Ising model on the Shastry–Sutherland lattice, with J₁, J₂, J₅ and Y

The infinite Shastry–Sutherland lattice has sites (1,−2), (−2,−1), (2,1), (−1,2), repeated with periods (6,0) and (0,6), with metric R² = x² + y². Each site has a spin σ = ±1, and H = Σ J σᵢσⱼ + Σ Y σᵢσⱼσₖσₗ, counting each pair once, with couplings labelled by symmetry class. Y acts on every image of the square (1,−2), (−2,−1), (2,1), (−1,2) (1/2 per site).

class | R² | example | pairs per site
1 | 8 | (4,−1) to (2,1) | 1/2
2 | 10 | (2,1) to (−1,2) | 2
5 | 34 | (1,−2) to (−4,1) | 2

Bound the ground-state energy per site, E₀, for (J₁, J₂, J₅, Y) = (6, −3, 1, 1), (8, −2, 7, 2), (−20, −14, 11, 8), (6, −1, 5, 3) and (3, 1, −1, −1).

With spatial averages C = ⟨σᵢσⱼ⟩ and U = ⟨σᵢσⱼσₖσₗ⟩, the energy per site is E = (1/2)J₁C₁ + 2J₂C₂ + 2J₅C₅ + (1/2)YU. An inequality that holds in every state of a small cluster can be averaged over all the cluster's symmetry images. That makes it a linear constraint on these moments in any configuration, periodic or not. Below, a, b, c, … are the values on a cluster's sites, in order, and brackets give the classes of their pairs. Each step adds a constraint that the last optimum violates, and minimizes E again. The steps were picked from a wider search, with the final certificate known.

For (6, −3, 1, 1), E = 3C₁ − 6C₂ + 2C₅ + (1/2)U. Term by term, E ≥ −23/2 at the moments (C₁, C₂, C₅, U) = (−1, 1, −1, −1).
On the triangle a (2,1), b (−1,2), c (1,4) [bc in class 1; ab, ac in 2], ⟨(b+c−a)²⟩ = 3 + 2C₁ − 4C₂ ≥ 1, as the sum is odd, so L₁ = 1 + C₁ − 2C₂ ≥ 0. It was −2 at the last optimum; now linear programming gives E ≥ −11/2 at (−1, 0, −1, −1).
On the triangle a (4,−1), b (−1,2), c (1,4) [bc in 1; ab, ac in 5], (a+b+c)² ≥ 1 gives L₂ = 1 + C₁ + 2C₅ ≥ 0. It was −2, but (1, 1, −1, −1) still reaches −11/2.
On (4,−1), (2,1), (−1,2) [ab in 1; bc in 2; ac in 5], (a−b+c)² ≥ 1 gives L₃ = 1 − C₁ − C₂ + C₅ ≥ 0. It was −2; now E ≥ −9/2 at (0, 1/2, −1/2, −1).
On the square a (1,−2), b (−2,−1), c (2,1), d (−1,2), add these lines, whose means follow the arrows:
  −(ab + ac + bd + cd) → −4C₂
  2abcd → 2U
Over 2⁴ states the least sum is −2, so L₄ = 1 − 2C₂ + U ≥ 0. It was −1; now E ≥ −4 at (0, 1/2, −1/2, 0).
On a (1,−2), b (−2,−1), c (2,1), d (−1,2), e (1,4), add:
  −(ab + ac + bd + cd) − 2ce → −6C₂
  2be → 2C₅
  ad − bc → 0, in a further class 3, with R² = 20
  abcd → U
Over 2⁵ states the least sum is −3, so L₅ = 3 − 6C₂ + 2C₅ + U ≥ 0. It was −1; now E ≥ −23/6 at (−1/3, 1/3, −1/3, −1/3).
The certificate is E + 23/6 = (13/6)L₁ + (5/6)L₂ + (1/3)L₄ + (1/6)L₅, in which no term is negative. From above, a search of periodic cells suggests σ = −1 only where y ≡ 1, 2, 4, 5, 8, 16 mod 18 (12-site cell). Per cell 4 of 6, 8 of 24 and 16 of 24 pairs are antiparallel, which matches the optimum, so E₀ = −23/6.
Relative to the ordering energy (a uniformly random configuration’s energy minus this one’s), 23/6, the gap went 200%, 43%, 43%, 17%, 4.3%, 0, and dropping one constraint reopens it to 70% (L₁), 43% (L₂), 4.3% (L₄) or 4.3% (L₅). For general couplings the multipliers are (2J₁ − 2J₂ − 4J₅ − Y)/6 on L₁, (J₁ + 2J₂ + 4J₅ + Y)/6 on L₂, (J₁ + 2J₂ − 2J₅ + 4Y)/6 on L₄ and (2J₅ − J₁ − 2J₂ − Y)/6 on L₅. Varying J₅ alone, the proof holds for 1/2 ≤ J₅ ≤ 2. Below 1/2 the structure is beaten by σ = −1 only at (1,−2), (−2,−1), (4,−1), (−1,2), with periods (6,6), (6,−6) (8-site cell), with moments (−1, 0, 0, −1). Above 2 it is beaten by σ = −1 only where y ≡ 1, 2, 10, 11 mod 12 (8-site cell), with moments (0, 1/2, −1/2, 1).

For (8, −2, 7, 2), E = 4C₁ − 4C₂ + 14C₅ + U. With L₁ to L₅, E ≥ −9 at (1/5, 1/5, −3/5, −3/5).
On a (1,−2), b (−2,−1), c (−4,1), d (2,1), e (−1,2), f (1,4), add:
  bc − ef → 0, in class 1
  −(ad + be + ce + df) → −4C₂
  2cf + ac + bf → 4C₅
  af − cd → 0, in a further class 6, with R² = 36
  abde → U
Over 2⁶ states the least sum is −3, so L₆ = 3 − 4C₂ + 4C₅ + U ≥ 0. It was −4/5; now E ≥ −17/2 at (1/2, −1/4, −3/4, −1).
On the sites of L₆, add:
  bc − ef → 0, in class 1
  ab + de − (ce + df) → 0, in class 2
  2cf + ac + bf → 4C₅
  af − cd → 0, in class 6
  abde → U
Over 2⁶ states the least sum is −3, so L₇ = 3 + 4C₅ + U ≥ 0. It was −1; now E ≥ −25/3 at (1/3, 0, −2/3, −1/3).
The certificate is E + 25/3 = (14/3)L₂ + (2/3)L₃ + (5/6)L₆ + (1/6)L₇. Take σ = −1 only where y ≡ 1, 2, 4 mod 9 (12-site cell). Per cell 2 of 6, 12 of 24 and 20 of 24 pairs are antiparallel, which matches the optimum, so E₀ = −25/3.
Relative to the ordering energy, 25/3, the gap went 8.0%, 2.0%, 0, and dropping one constraint reopens it to 104% (L₂), 8.0% (L₃), 8.0% (L₆) or 2.0% (L₇). The simpler choice of σ = −1 only where y ≡ 1, 2, 10, 11 mod 12 (8-site cell) has moments (0, 1/2, −1/2, 1), so the certificate's nonzero term is L₇ = 2, and it lies (1/6)·2 = 1/3 above the lower bound.

For (−20, −14, 11, 8), E = −10C₁ − 28C₂ + 22C₅ + 4U. With L₁ to L₇, E ≥ −64/3 at (1/3, 1/3, −1/3, −1/3).
The certificate is E + 64/3 = 10L₃ + (1/3)L₄ + (4/3)L₅ + (7/3)L₆. Take σ = −1 only where x − y ≡ 0, 2, 4, 5, 7 mod 9 (12-site cell). Per cell 2 of 6, 8 of 24 and 16 of 24 pairs are antiparallel, which matches the optimum, so E₀ = −64/3.
Relative to the ordering energy, 64/3, dropping one constraint reopens the gap to 45% (L₃), 0.78% (L₄), 5.0% (L₅) or 8.8% (L₆). For general couplings the multipliers are −J₁/2 on L₃, (2J₂ + 4Y − J₁ − 2J₅)/6 on L₄, (J₁ − 8J₂ − 4J₅ − 4Y)/12 on L₅ and (J₁ + 4J₂ + 8J₅ + 2Y)/12 on L₆. Varying J₅ alone, the proof holds for 15/2 ≤ J₅ ≤ 12. Below 15/2 the structure is beaten by σ = +1 everywhere, with moments (1, 1, 1, 1). Above 12 it is beaten by σ = −1 only where y ≡ 1, 2, 10, 11 mod 12 (8-site cell), with moments (0, 1/2, −1/2, 1).

For (6, −1, 5, 3), E = 3C₁ − 2C₂ + 10C₅ + (3/2)U. With L₁ to L₇, E ≥ −13/2 at (0, 0, −1/2, −1).
The certificate is E + 13/2 = 3L₂ + (1/2)L₄ + (1/4)L₆ + (3/4)L₇. Take σ = −1 only where y ≡ 1, 2, 5, 11 mod 12 (8-site cell). Per cell 2 of 4, 8 of 16 and 12 of 16 pairs are antiparallel, which matches the optimum, so E₀ = −13/2.
Relative to the ordering energy, 13/2, dropping one constraint reopens the gap to 77% (L₂), 3.1% (L₆) or 7.7% (L₇). Dropping just L₄ costs nothing. As C₅ = −1/2 − (1/4)L₄ + (1/8)L₆ + (1/8)L₇, any configuration within ε of E₀ has −1/2 − (1/2)ε ≤ C₅ ≤ −1/2 + (1/2)ε.

For (3, 1, −1, −1), E = (3/2)C₁ + 2C₂ − 2C₅ − (1/2)U. With L₁ to L₇, E ≥ −6 at (−1, −1, 1, 1).
On the sites of L₂, (b+c−a)² ≥ 1 gives L₈ = 1 + C₁ − 2C₅ ≥ 0. It was −2; now E ≥ −4 at (−1, −1, 0, 1).
On the sites of L₁, (a+b+c)² ≥ 1 gives L₉ = 1 + C₁ + 2C₂ ≥ 0. It was −2; now E ≥ −3 at (1, −1, 1, 1).
On the sites of L₃, (b+c−a)² ≥ 1 gives L₁₀ = 1 − C₁ + C₂ − C₅ ≥ 0. It was −2; now E ≥ −5/2 at (0, −1/2, 1/2, 1).
The certificate is E + 5/2 = (7/8)L₈ + (7/8)L₉ + (1/4)L₁₀ + (1/2)(1 − U). Take σ = −1 only where y ≡ 1, 5, 8, 10 mod 12 (8-site cell). Per cell 2 of 4, 12 of 16 and 4 of 16 pairs are antiparallel, which matches the optimum, so E₀ = −5/2.
Relative to the ordering energy, 5/2, the gap went 140%, 60%, 20%, 0, and dropping one constraint reopens it to 60% (L₈), 60% (L₉) or 20% (L₁₀). For general couplings the multipliers are (J₁ − 2J₂ − 6J₅)/8 on L₈, (J₁ + 6J₂ + 2J₅)/8 on L₉, (2J₂ − J₁ − 2J₅)/4 on L₁₀ and −Y/2 on (1 − U). Varying Y alone, the proof holds for Y ≤ 0.

The searches whose results were kept took 0.3 s.